Bounds on the magnetization of the infinite-U Hubbard model on a chain with four-rings and three sites per cell at n = 1/3

Spin-½ electrons move on an infinite one-dimensional lattice with sites A, B and C in each cell, and the operators c are projected so that no site is doubly occupied. Each cell's bonds, with the far end's cell offset in brackets, are of four types:
  α: A–C
  β: B–C
  γ: A–B(1), B–A(1)
  δ: B–B(1)
Coordination numbers are 3 for A, 5 for B, and 2 for C.

  H = −Σ_bonds t T_ij,

with T_ij = Σ_σ (c†_iσ c_jσ + h.c.) and n_i = n_i↑ + n_i↓. Here t = 1. There are n = 1/3 electrons per site, or 1 per cell. Let m be twice the total Sᶻ per site, and e(m) the lowest energy per site at that m. How large can m be in a ground state, with and without a field term −b m?

Bounds are rounded outwards (lower ones down, upper ones up), the lines' intercepts down and trial values Φ up. Percentages come from the printed numbers, and the percentage of saturation is rounded up.

Lower bounds come from Anderson's argument. In a symmetry-averaged state equivalent terms have equal means, so one cell of H − μ Σ n_i − 2bSᶻ has the same mean as any cluster operator h with the same total coefficient for each type of term. That mean is at least the lowest level of h over all particle numbers. The coefficients are optimized on the sites B0 A1 B1 C1 B2, and then on A0 B0 C0 A1 B1 C1 A2 B2 C2, there with T_ij and S_i·S_j allowed on further pairs (S_i the spin at i), in 3 s a point. Sites are named by position, so B1 is site B of cell 1. Upper bounds are from matrix-product states of bond dimension up to 56. The gap between the two is given relative to the energy 0.750 that the lowest trial state gains over uncorrelated sites, filled at random. These have energy 0.

At m = 1/15, with sites numbered from 1 as listed, the coefficients on five sites, at μ = −1.53 and b = 0.44, round to
  h = −T_24 − T_34 − 2(T_12 + T_25)/2 − (T_13 + T_35)/2 + 1.53 n_2 + 0.85(n_1 + n_5)/2 + 0.68 n_3 + 1.53 n_4 − 0.88 Sᶻ_2 − 0.56(Sᶻ_1 + Sᶻ_5)/2 − 0.32 Sᶻ_3 − 0.88 Sᶻ_4.
With 0, 1, 2, … electrons the lowest levels are about 0.00, −1.375, −1.374, −0.75, 0.35, 3.27. The proved minimum gives e ≥ [−1.3753 − 1.53 + 0.44 × 0.2]/3 ≥ −0.940. A separate certificate, not shown, has less rounded coefficients, and its own minimum over all particle numbers gives −0.939.

At m = 2/9, the coefficients on five sites, at μ = −1.203 and b = 0.756, round to
  h = −T_24 − T_34 − 2(T_12 + T_25)/2 − (T_13 + T_35)/2 + 1.203 n_2 + 0.525(n_1 + n_5)/2 + 0.678 n_3 + 1.203 n_4 − 1.512 Sᶻ_2 − 1.051(Sᶻ_1 + Sᶻ_5)/2 − 0.461 Sᶻ_3 − 1.512 Sᶻ_4.
The levels are about 0.00, −1.789, −1.789, −1.789, −1.09, 1.34. The proved minimum gives e ≥ [−1.7894 − 1.203 + 0.756 × 2/3]/3 ≥ −0.830.

The table's other lower bounds, including all those on 9 sites, come from separate certificates that are not shown. Unless stated otherwise, what follows uses the better lower bound in each row. Full polarization is m = 1/3. Each certificate holds at every m, as a line of slope b below e(m).
m | lower bound, 5 sites | lower bound, 9 sites | upper bound | gap | the better bound's line
0 | −0.952 | −0.788 | −0.750 | 5.1% | −0.788
1/15 | −0.939 | −0.788 | −0.744 | 5.9% | −0.789 + 0.009m
1/9 | −0.913 | −0.786 | −0.735 | 6.8% | −0.809 + 0.207m
1/6 | −0.872 | −0.767 | −0.720 | 6.3% | −0.833 + 0.394m
1/5 | −0.847 | −0.754 | −0.711 | 5.7% | −0.836 + 0.408m
2/9 | −0.830 | −0.745 | −0.704 | 5.5% | −0.839 + 0.419m
1/3 | −0.746 | −0.693 | −0.664 | 3.9% | –
At full polarization any large enough b will do, so no line is listed.

Without a field, no line may lie above a trial energy at the ground state's m. Here the state with m = 0 reaches −0.750, so m ≤ (−0.750 + 0.833)/0.394 ≤ 0.22. That is 66% of saturation at most. By convexity and spin reversal e(0) is the minimum, so full polarization costs at least −0.693 + 0.750 = 0.057 and at most −0.664 + 0.788 = 0.124 per site. To beat the state with m = 1/15, saturation needs b ≥ (−0.693 + 0.744)/(4/15) ≥ 0.191.

In a field, m minimizes e − bm. A line a + sm and a trial value Φ of e − bm then require a + (s − b)m ≤ Φ.
  At b = 0.08 the state with m = 0 reaches −0.750, so m ≤ (−0.750 + 0.836)/(0.408 − 0.08) ≤ 0.27.
  At b = 0.16 the state with m = 1/15 reaches −0.754, so m ≤ (−0.754 + 0.839)/(0.419 − 0.16) ≤ 0.33.
  At b = 0.26 or 0.34 the table's lines give no useful limit on m.

Convexity also brackets the field that holds a given m between chords (lower limits under 0.01 are left out):
  m = 1/15: b ≤ (−0.664 + 0.788)/(4/15) ≤ 0.47
  m = 1/9: b ≤ (−0.664 + 0.786)/(2/9) ≤ 0.55
  m = 1/6: b ≤ (−0.664 + 0.767)/(1/6) ≤ 0.62
  m = 1/5: b ≤ (−0.664 + 0.754)/(2/15) ≤ 0.68
  m = 2/9: b ≥ (−0.745 + 0.750)/(2/9) ≥ 0.02 and b ≤ (−0.664 + 0.745)/(1/9) ≤ 0.73